Hydrogen in a spherical cavity: hypervirial bounds

In atomic units, H = −½∇² − 1/r acts in the 3D continuum region r < 8, with ψ = 0 at r = 8. Use moments of the density to locate E, the lowest level with ℓ = 3, and its force on the wall at r = R = 8, meaning −∂E/∂R at fixed potential. Levels are counted within that sector.

Bounds, including intermediate ones, are rounded outwards (lower ones down, upper ones up). Gaps come from the printed numbers.

With r = 8x and e = 128E, u = r × (radial function) obeys −u″ + Qu = eu, where Q = 12/x² − 16/x. Let ∫u² dx = 1 and w = u′(1)². For g(0) = 0, the commutator with g∂ + ∂g gives ⟨Dg⟩ = g(1)w, where Dg = ½g‴ + 2(e − Q)g′ − Q′g. So
  g = x: w = 2e + 16⟨1/x⟩
  g = x²: w = 4e⟨x⟩ − 24⟨1/x⟩ + 48
  g = x³: w = 6e⟨x²⟩ − 45 + 80⟨x⟩
  g = x⁴: w = 8e⟨x³⟩ − 60⟨x⟩ + 112⟨x²⟩
  g = x⁵: w = 10e⟨x⁴⟩ − 66⟨x²⟩ + 144⟨x³⟩
  g = x⁶: w = 12e⟨x⁵⟩ − 60⟨x³⟩ + 176⟨x⁴⟩
  g = x⁷: w = 14e⟨x⁶⟩ − 39⟨x⁴⟩ + 208⟨x⁵⟩
  g = x⁸: w = 16e⟨x⁷⟩ + 240⟨x⁶⟩
If Dg > 0 inside and g(1) ≤ 0, the two sides have opposite signs, so no level has that e. Dg is linear in e, so checking two energies excludes all between. The windows below are placed knowing the levels, from local-energy bounds.

Removing the wall at r = 8 lowers every level, to the Coulomb level n = 3 + 1 = 4, so E ≥ −1²/(2·4²) = −0.03125. The search therefore starts at e = −4.

g = x − 2x² + x³ has g(1) = 0 and
  x·Dg = e(2x − 8x² + 6x³) + 64 − 141x + 80x².
At e = −4 that is 64 − 149x + 112x² − 24x³, whose coefficients of x^j(1 − x)^(3 − j) are 64, 43, 6, 3.
At e = 4 that is 64 − 133x + 48x² + 24x³, which stays above 0.36 on 0 < x < 1, coming closest near x = 0.85.
This excludes −4 ≤ e ≤ 4.

g = x − 4x³ + 3x⁴ has g(1) = 0 and
  x·Dg = e(2x − 24x³ + 24x⁴) + 16 + 180x − 500x² + 336x³.
At e = 4 that is 16 + 188x − 500x² + 240x³ + 96x⁴, which stays above 7.3 on 0 < x < 1, coming closest near x = 0.74.
At e = 10 that is 16 + 200x − 500x² + 96x³ + 240x⁴, which stays above 1 on 0 < x < 1, coming closest near x = 0.73.
This excludes 4 ≤ e ≤ 10.

g = 2x − 16x² + 58x³ − 99x⁴ + 77x⁵ − 22x⁶ has g(1) = 0 and
  x·Dg = e(4x − 64x² + 348x³ − 792x⁴ + 770x⁵ − 264x⁶) + 416 − 3378x + 10580x² − 16170x³ + 12408x⁴ − 3872x⁵.
At e = 10 that is 416 − 3338x + 9940x² − 12690x³ + 4488x⁴ + 3828x⁵ − 2640x⁶, which stays above 2.3 on 0 < x < 1, coming closest near x = 0.40.
At e = 17 that is 416 − 3310x + 9492x² − 10254x³ − 1056x⁴ + 9218x⁵ − 4488x⁶, which stays above 0.66 on 0 < x < 1, coming closest near x = 0.70.
This excludes 10 ≤ e ≤ 17.

g = 4x − 60x² + 382x³ − 1288x⁴ + 2427x⁵ − 2551x⁶ + 1395x⁷ − 309x⁸ has g(1) = 0 and
  x·Dg = e(8x − 240x² + 2292x³ − 10304x⁴ + 24270x⁵ − 30612x⁶ + 19530x⁷ − 4944x⁸) + 1504 − 20070x + 107840x² − 304438x³ + 502548x⁴ − 503381x⁵ + 290160x⁶ − 74160x⁷.
At e = 38 that is 1504 − 19766x + 98720x² − 217342x³ + 110996x⁴ + 418879x⁵ − 873096x⁶ + 667980x⁷ − 187872x⁸, which stays above 2.1 on 0 < x < 1, coming closest near x = 0.54.
At e = 48 that is 1504 − 19686x + 96320x² − 194422x³ + 7956x⁴ + 661579x⁵ − 1179216x⁶ + 863280x⁷ − 237312x⁸, which stays above 1.7 on 0 < x < 1, coming closest near x = 0.48.
This excludes 38 ≤ e ≤ 48.

Local-energy bounds show that the lowest level is the only one between e = 17 and 38, with the next Δ ≈ 54.2 higher. For each degree of g, linear programs extend chains of excluded windows inwards from those two values until the steps become small, each aimed part of the way to the known level and checked exactly. On what is left, any g with g(1) = 1 puts w between the extremes of Dg.
degree | new windows | e ≥ | e ≤ | gap/Δ | w ≥ | w ≤ | seconds
4 | 0 | 17 | 38 | 0.39 | 58 | 104 | 0.06
6 | 3 | 19 | 38 | 0.35 | 62 | 104 | 0.1
8 | 10 | 22.5 | 25.5 | 0.055 | 70.2 | 76.5 | 0.3
10 | 8 | 23.93 | 24.26 | 0.0061 | 73.23 | 73.92 | 0.4
12 | 14 | 24.028 | 24.050 | 4.1e-4 | 73.450 | 73.495 | 0.7
14 | 12 | 24.04119 | 24.04208 | 1.6e-5 | 73.4771 | 73.4791 | 0.7
The best of these give 0.1878217 ≤ E ≤ 0.1878288, and the force w/(2R³) = w/1024 lies between 0.0717549 and 0.0717570.

The eigenfunction has e ≈ 24.04, ⟨1/x⟩ ≈ 1.587, ⟨x⟩ ≈ 0.6610 and ⟨x²⟩ ≈ 0.4547 (uncertified), so the first relation reads w ≈ 48.08 + 25.39 ≈ 73.5.